An electron and a repulsive charge in a disc with a magnetic field and a flux line: Temple and Lehmann bounds

In effective atomic units, H = ½(−i∇ + A)² + 1/r acts in the 2D continuum region r < 5, with ψ = 0 at r = 5. The vector potential A_φ = 0.05r + 0.25/r describes a uniform field B = 0.1 and a line of 0.25 flux quanta at the centre. States go as e^(imφ). The wave function is regular at r = 0. Enclose E, the lowest level with m = −1. Levels are counted within that sector.

Bounds, including intermediate ones, are rounded outwards (lower ones down, upper ones up). Gaps and percentages come from the printed numbers.

If E < ρ ≤ E₂, the second level, then (H − E)(H − ρ) ≥ 0. That gives Temple's E ≥ ⟨H⟩ − variance/(ρ − ⟨H⟩) whenever ⟨H⟩ < ρ. Here ½(m/r + A_φ)² = (9/32)/r² − 0.0375 + 0.00125r², so the kinetic energy has angular momentum 3/4. Since 1/r − 0.0375 + 0.00125r² ≥ 0.19375, and the second level without it is at least 0.8851, E₂ ≥ 1.078. Rounding down, take ρ = 1.07.

Put r = 5x and write the radial function as r^(3/4) f(x). On 0 < x < 1,
  Hf = [−16x f″ − 40f′ + (160 − 30x + 25x³)f]/(800x).
The measure is x^(5/2) dx, and f needs f(1) = 0. The first three basis functions are
  f₁ = 1 − x,  Hf₁ = (1/4)/x − 19/80 + (3/80)x + (1/32)x² − (1/32)x³
  f₂ = x − x²,  Hf₂ = −(1/20)/x + 17/50 − (19/80)x + (3/80)x² + (1/32)x³ − (1/32)x⁴
  f₃ = x² − x³,  Hf₃ = −7/50 + (47/100)x − (19/80)x² + (3/80)x³ + (1/32)x⁴ − (1/32)x⁵
i, j | ⟨fᵢ, fⱼ⟩ | ⟨fᵢ, Hfⱼ⟩ | ⟨Hfᵢ, Hfⱼ⟩
1, 1 | 16/693 | 1373/90090 | ≈0.0122046347
1, 2 | 16/1287 | 347/46410 | 6924059/1551950400
2, 2 | 16/2145 | 21127/4408950 | ≈0.00364426010
1, 3 | 16/2145 | 90001/20785050 | ≈0.00265369511
2, 3 | 16/3315 | 477289/145495350 | ≈0.00300950928
3, 3 | 16/4845 | 4681849/1859107250 | ≈0.00301996301

Alone, f₁ has ⟨H⟩ = 1373/2080 ≈ 0.660 and variance 0.09289. Subtracting 0.09289/0.41 ≈ 0.227 gives E ≥ 0.433.
The 2×2 secular equation ε² − 2.174585ε + 0.9695812 ≈ 0 has roots 0.62619 and 1.5485 (rounded up), so E ≤ 0.62619. Lehmann's vector, which maximizes the Temple bound, is near
  f = f₁ + 2f₂ = 1 + x − 2x²,
  Hf = (3/20)/x + 177/400 − (7/16)x + (17/160)x² + (1/32)x³ − (1/16)x⁴,
with ⟨H⟩ ≈ 0.6265 and variance 0.04221. Subtracting 0.04221/0.4435 ≈ 0.0952 gives E ≥ 0.5313.
The 3×3 secular equation ε³ − 5.10011ε² + 7.22445ε − 2.74991 ≈ 0 has roots 0.61657, 1.4898 and 2.9938 (rounded up), so E ≤ 0.61657. Lehmann's vector is near
  f = f₁ + 8f₂ − 6f₃ = 1 + 7x − 14x² + 6x³,
  Hf = −(3/20)/x + 1329/400 − (1873/400)x + (281/160)x² − (1/160)x³ − (7/16)x⁴ + (3/16)x⁵,
with ⟨H⟩ ≈ 0.62289 and variance 0.006799. Subtracting 0.006799/0.4471 ≈ 0.01521 gives E ≥ 0.6076.

More polynomials close the gap, which is given relative to Δ = E₂ − E ≈ 0.772:
functions | Ritz upper | Temple with Ritz's vector | Lehmann lower | gap/Δ | seconds
1 | 0.67 | 0.43 | 0.43 | 0.31 | 0.002
2 | 0.627 | 0.530 | 0.531 | 0.12 | 0.002
3 | 0.6166 | 0.5984 | 0.6087 | 0.010 | 0.003
4 | 0.61538 | 0.61387 | 0.61470 | 8.8e-4 | 0.005
6 | 0.6153302 | 0.6153256 | 0.6153283 | 2.5e-6 | 0.006
8 | 0.6153301223 | 0.6153301177 | 0.6153301206 | 2.2e-9 | 0.01

The lower bound that each floor gives, with three functions (the last is min Hψ/ψ for a polynomial with one node):
floor | ρ | Lehmann
potential's minimum | 1.078 | 0.60897
local energy | 1.387 | 0.61399
At ρ = 1.07, raising the lower bound from 0.6087 to 0.6153301206 closes 84% of the 3-function gap.

Local-energy bounds on the lowest level at five values of m:
m | lower | upper
1 | 0.78757 | 0.78758
0 | 0.62345 | 0.62346
−1 | 0.61533 | 0.61534
−2 | 0.73301 | 0.73302
−3 | 0.92899 | 0.92900
So E lies below every level of m = 1, 0, −2 and −3.